Chiral two-photon Rabi model with a Kerr term: bounds on ⟨σz⟩

A doublet (σz = ±1, σ₊ = σ₋† = |↑⟩⟨↓|) couples to untruncated oscillators a and b. In units of a's quantum,
H = a†a + b†b + 0.25σz + 0.05a†²a² + 0.25(a²σ₊ + a†²σ₋) + 0.25(b†²σ₊ + b²σ₋).
Enclose ⟨σz⟩ in the lowest of the states that H connects to |0,0,↓⟩ (no quanta in a, none in b).

Bounds are rounded outwards (lower ones down, upper ones up), and pivots are rounded down. Widths come from the printed numbers.

a²σ₊ annihilates |0,0,↓⟩, and b†²σ₊ and a†²σ₋ alternately generate |0,0,↓⟩, |0,2,↑⟩, |2,2,↓⟩, |2,4,↑⟩, |4,4,↓⟩, …. In this chain d(n) = ⟨n|H|n⟩ and β(n) = ⟨n−1|H|n⟩², counting sites from 0.
|2j,2j,↓⟩: d(2j) = 2j + 2j − 0.25 + 0.05(2j)(2j−1) = 0.2j² + 3.9j − 0.25, β(2j) = 0.0625(2j)(2j−1).
|2j,2j+2,↑⟩: d(2j+1) = 2j + (2j+2) + 0.25 + 0.05(2j)(2j−1) = 0.2j² + 3.9j + 2.25, β(2j+1) = 0.0625(2j+2)(2j+1).
Thus d = −0.25, 2.25, 3.85, 6.35, 8.35, 10.85, 13.25, 15.75, … and β = 0, 0.125, 0.125, 0.75, 0.75, 1.875, 1.875, 3.5, ….

The lowest state is a trial state for H + εσz, whose lowest level therefore obeys E(ε) ≤ E(0) + ε⟨σz⟩. So E(0) is needed from above, and E(±ε) from below. The state ψ = (100, −14, 1) has Σψ² = 10197 and Σdψ² = −2500 + 441 + 3.85 = −2055.15, and the links subtract 2(1400√0.125 + 14√0.125) ≥ 999.8, so ⟨H⟩ ≤ (−2055.15 − 999.8)/10197 ≤ −0.2995. Its own value of σz, (−10000 + 196 − 1)/10197 ≈ −0.962, is no bound.

For ε = 0.05, d(2j) = 0.2j² + 3.9j − 0.3 and d(2j+1) = 0.2j² + 3.9j + 2.3. For any weight q > 0, a link can lower the energy by at most qψ(n)² + (β/q)ψ(n−1)², by a completed square. So H ≥ diag R, with R(n) = d(n) − q(n) − β(n+1)/q(n+1) and q(0) = 0. The weights q(2j) = 1.25(2j) and q(2j+1) = 1.25(2j+2) give
R(2j) = 0.2j² + 3.9j − 0.3 − 1.25(2j) − 0.05(2j+1) = 0.2j² + 1.3j − 0.35,
R(2j+1) = 0.2j² + 3.9j + 2.3 − 1.25(2j+2) − 0.05(2j+1) = 0.2j² + 1.3j − 0.25.
Beyond site 3, R(n) ≥ R(4) = 3.05 ≥ x = −0.3479, so there the pivots of H − x, eliminated inwards by p(n) = d(n) − x − β(n+1)/p(n+1), are at least q(n). From q(4) = 5, rounding down:
p(3): 6.7479 − 0.75/5 → 6.5979
p(2): 4.1479 − 0.75/6.5979 → 4.0342
p(1): 2.6479 − 0.125/4.0342 → 2.6169
p(0): 0.0479 − 0.125/2.6169 → 0.0001
All are positive, so E(0.05) ≥ −0.3479.

For ε = −0.05, d(2j) = 0.2j² + 3.9j − 0.2 and d(2j+1) = 0.2j² + 3.9j + 2.2. The same q gives R(2j) = 0.2j² + 1.3j − 0.25 and R(2j+1) = 0.2j² + 1.3j − 0.35. Beyond site 3, R(n) ≥ R(5) = 3.05 ≥ x = −0.2518, and from q(4) = 5:
p(3): 6.5518 − 0.75/5 → 6.4018
p(2): 4.1518 − 0.75/6.4018 → 4.0346
p(1): 2.4518 − 0.125/4.0346 → 2.4208
p(0): 0.0518 − 0.125/2.4208 → 0.0001
So E(−0.05) ≥ −0.2518.

Hence ⟨σz⟩ ≥ (−0.3479 + 0.2995)/0.05 = −0.968 and ⟨σz⟩ ≤ (−0.2995 + 0.2518)/0.05 = −0.954. With more digits in the energies:
last site kept | ε | lower | upper | width/range of σz
1 | ±0.1 | −0.974 | −0.947 | 0.014
1 | ±0.01 | −1.06 | −0.86 | 0.10
1 | ±0.001 | −1.93 | 0.01 | 0.97
3 | ±0.1 | −0.9642 | −0.9581 | 0.0031
3 | ±0.01 | −0.96169 | −0.96101 | 3.4e-4
3 | ±0.001 | −0.96177 | −0.96093 | 4.2e-4
5 | ±0.1 | −0.9641 | −0.9581 | 0.0030
5 | ±0.01 | −0.96165 | −0.96105 | 3.0e-4
5 | ±0.001 | −0.961383 | −0.961322 | 3.1e-5

The curvature −E″(0) ≈ 0.059 adds about 0.059|ε| to the width at small ε, while errors in the energies are divided by |ε|. From the row with last site 5 and ε = ±0.001, −0.961383 ≤ ⟨σz⟩ ≤ −0.961322.